Barta's rule for the spin-1/2 XXZ model on a graph of six sites and twelve bonds

The bonds ⟨ij⟩ are 1–2, 1–3, 1–4, 2–3, 2–4, 2–5, 2–6, 3–4, 3–5, 3–6, 4–5, 4–6. H = Σ J [SᵢˣSⱼˣ + SᵢʸSⱼʸ + Δ SᵢᶻSⱼᶻ], in the sector whose total Sᶻ is N below its maximum. Does Barta's rule, that E₀ ≥ min Hψ/ψ for positive ψ, apply to the lowest level E₀ of the sector named? Enclose that level.
  (a) N = 3; J = 4; Δ = 1; even under the site swap (1 5)(2 3), even under the site swap (1 5) and odd under ↑ ↔ ↓
  (b) N = 3; J = 4; Δ = −1/2; even under the site swap (1 5)(2 3), even under the site swap (1 5) and odd under ↑ ↔ ↓
  (c) N = 3; J = 4; Δ = −2; even under the site swap (1 5)(2 3), even under the site swap (1 5) and odd under ↑ ↔ ↓
  (d) N = 3; J = 4; Δ = 0; even under the site swap (1 5)(2 3), even under the site swap (1 5) and odd under ↑ ↔ ↓

Bounds are rounded outwards (lower ones down, upper ones up). Percentages come from the rounded numbers as printed.

(a) The amplitudes (with their weights) are ψ₁ on ↓↓↓↑↑↑ (4), ψ₂ on ↓↓↑↓↑↑ (8), ψ₃ on ↓↓↑↑↓↑ (4), ψ₄ on ↓↑↑↓↓↑ (2), ψ₅ on ↓↑↑↑↓↓ (2). The weight w counts the configurations that share an amplitude, up to a sign. H is symmetric for the squared norm Σ wψ², and ⟨H⟩ = Σ wψ(Hψ)/Σ wψ². Now
  (Hψ)₁ = −2ψ₁ + 4ψ₃ − 2ψ₅
  (Hψ)₂ = −2ψ₂ + 2ψ₃ + 2ψ₄ − 2ψ₅
  (Hψ)₃ = 4ψ₁ + 4ψ₂ + 2ψ₄ + 2ψ₅
  (Hψ)₄ = 8ψ₂ + 4ψ₃ − 2ψ₄ + 2ψ₅
  (Hψ)₅ = −4ψ₁ − 8ψ₂ + 4ψ₃ + 2ψ₄ − 6ψ₅
The rule needs every off-diagonal element of H to be negative or zero. Around ψ₃ → ψ₂ → ψ₄ → ψ₃ the elements are 4, 2, 4. An odd number are positive, and changing the signs of amplitudes keeps the elements' product. So they cannot all be made negative, and the rule does not apply.

For an upper bound, ψ = (1, 1, −1, −1, 3) has Hψ = (−12, −12, 12, 12, −36) and ⟨H⟩ = (−48 − 96 − 48 − 24 − 216)/(4 + 8 + 4 + 2 + 18) = −12. Yet (1, 1, 3, 3, 1) goes to (8, 8, 16, 16, 0), from which the rule would give the false E₀ ≥ 0.

Making every off-diagonal element negative can only lower E₀, as replacing ψ by |ψ| shows, and then the rule holds. That matrix maps (4, 4, 5, 7, 11) to (−50, −54, −68, −88, −148), so E₀ ≥ −68/5 = −13.6. Completing squares keeps the signs:
  ⟨ψ|H + 12|ψ⟩ = (8/5)(5ψ₁ + 2ψ₃ − ψ₅)² + (16/5)(5ψ₂ + ψ₃ + ψ₄ − ψ₅)² + (36/5)(2ψ₃ + ψ₄ + ψ₅)² + (48/5)(ψ₃ − ψ₄)² ≥ 0,
so E₀ ≥ −12. The bounds meet, so E₀ = −12.

(b) Now
  (Hψ)₁ = ψ₁ + 4ψ₃ − 2ψ₅
  (Hψ)₂ = ψ₂ + 2ψ₃ + 2ψ₄ − 2ψ₅
  (Hψ)₃ = 4ψ₁ + 4ψ₂ + 3ψ₃ + 2ψ₄ + 2ψ₅
  (Hψ)₄ = 8ψ₂ + 4ψ₃ + ψ₄ + 2ψ₅
  (Hψ)₅ = −4ψ₁ − 8ψ₂ + 4ψ₃ + 2ψ₄ + 3ψ₅
Around ψ₃ → ψ₂ → ψ₄ → ψ₃ the elements are 4, 2, 4, so again the rule does not apply.

For an upper bound, ψ = (5, 5, −5, −5, 9) has Hψ = (−33, −33, 33, 33, −63) and ⟨H⟩ = (−660 − 1320 − 660 − 330 − 1134)/(100 + 200 + 100 + 50 + 162) = −114/17 ≤ −6.7058. Yet (1, 1, 3, 3, 1) goes to (11, 11, 25, 25, 9), from which the rule would give the false E₀ ≥ 25/3.

With its off-diagonal elements made negative, H maps (4, 4, 5, 7, 7) to (−30, −34, −45, −59, −61), so E₀ ≥ −9. Better,
  ⟨ψ|H + 7|ψ⟩ = 2(4ψ₁ + 2ψ₃ − ψ₅)² + 4(4ψ₂ + ψ₃ + ψ₄ − ψ₅)² + (4/3)(ψ₃ + 3ψ₄ + 2ψ₅)² + (20/3)(2ψ₃ + ψ₅)² + 2ψ₅² ≥ 0,
so E₀ ≥ −7.

Hence −7 ≤ E₀ ≤ −6.7058, a gap of 3.8% of the trial energy's depth below the best unsymmetrized configuration (at 1). Numerically (uncertified) E₀ ≈ −6.7082, so the lower bound has over 99% of the slack.

(c) Now
  (Hψ)₁ = 4ψ₁ + 4ψ₃ − 2ψ₅
  (Hψ)₂ = 4ψ₂ + 2ψ₃ + 2ψ₄ − 2ψ₅
  (Hψ)₃ = 4ψ₁ + 4ψ₂ + 6ψ₃ + 2ψ₄ + 2ψ₅
  (Hψ)₄ = 8ψ₂ + 4ψ₃ + 4ψ₄ + 2ψ₅
  (Hψ)₅ = −4ψ₁ − 8ψ₂ + 4ψ₃ + 2ψ₄ + 12ψ₅
Around ψ₃ → ψ₂ → ψ₄ → ψ₃ the elements are 4, 2, 4, so again the rule does not apply.

For an upper bound, ψ = (4, 4, −4, −4, 5) has Hψ = (−10, −10, 10, 10, −12) and ⟨H⟩ = (−160 − 320 − 160 − 80 − 120)/(64 + 128 + 64 + 32 + 50) = −420/169 ≤ −2.4852. Yet (1, 1, 3, 3, 2) goes to (12, 12, 36, 36, 30), from which the rule would give the false E₀ ≥ 12.

With its off-diagonal elements made negative, H maps (4, 5, 6, 9, 6) to (−20, −22, −30, −40, −26), so E₀ ≥ −5. Better,
  ⟨ψ|H + 5/2|ψ⟩ = (2/13)(13ψ₁ + 8ψ₃ − 4ψ₅)² + (4/13)(13ψ₂ + 4ψ₃ + 4ψ₄ − 4ψ₅)² + (1/1365)(40ψ₃ + 105ψ₄ + 116ψ₅)² + (986/1365)(5ψ₃ + 4ψ₅)² + (1/5)ψ₅² ≥ 0,
so E₀ ≥ −5/2.

Hence −2.5 ≤ E₀ ≤ −2.4852, a gap of 0.23% of the trial energy's depth below the best unsymmetrized configuration (at 4). Numerically E₀ ≈ −2.4853, so the lower bound has over 99% of the slack.

(d) Now
  (Hψ)₁ = 4ψ₃ − 2ψ₅
  (Hψ)₂ = 2ψ₃ + 2ψ₄ − 2ψ₅
  (Hψ)₃ = 4ψ₁ + 4ψ₂ + 2ψ₃ + 2ψ₄ + 2ψ₅
  (Hψ)₄ = 8ψ₂ + 4ψ₃ + 2ψ₅
  (Hψ)₅ = −4ψ₁ − 8ψ₂ + 4ψ₃ + 2ψ₄
Around ψ₃ → ψ₂ → ψ₄ → ψ₃ the elements are 4, 2, 4, so again the rule does not apply.

For an upper bound, ψ = (4, 4, −4, −4, 9) has Hψ = (−34, −34, 34, 34, −72) and ⟨H⟩ = (−544 − 1088 − 544 − 272 − 1296)/(64 + 128 + 64 + 32 + 162) = −8.32. Yet (1, 1, 3, 3, 1) goes to (10, 10, 22, 22, 6), from which the rule would give the false E₀ ≥ 6.

With its off-diagonal elements made negative, H maps (3, 3, 4, 5, 6) to (−28, −30, −38, −52, −62), so E₀ ≥ −52/5 = −10.4. Better,
  ⟨ψ|H + 17/2|ψ⟩ = (2/17)(17ψ₁ + 8ψ₃ − 4ψ₅)² + (4/17)(17ψ₂ + 4ψ₃ + 4ψ₄ − 4ψ₅)² + (1/425)(24ψ₃ + 75ψ₄ + 44ψ₅)² + (154/425)(9ψ₃ + 4ψ₅)² + ψ₅² ≥ 0,
so E₀ ≥ −17/2.

Hence −8.5 ≤ E₀ ≤ −8.32, a gap of 2.2% of the trial energy's depth below the best unsymmetrized configuration (at 0). Numerically E₀ ≈ −8.3246, so the lower bound has 97% of the slack.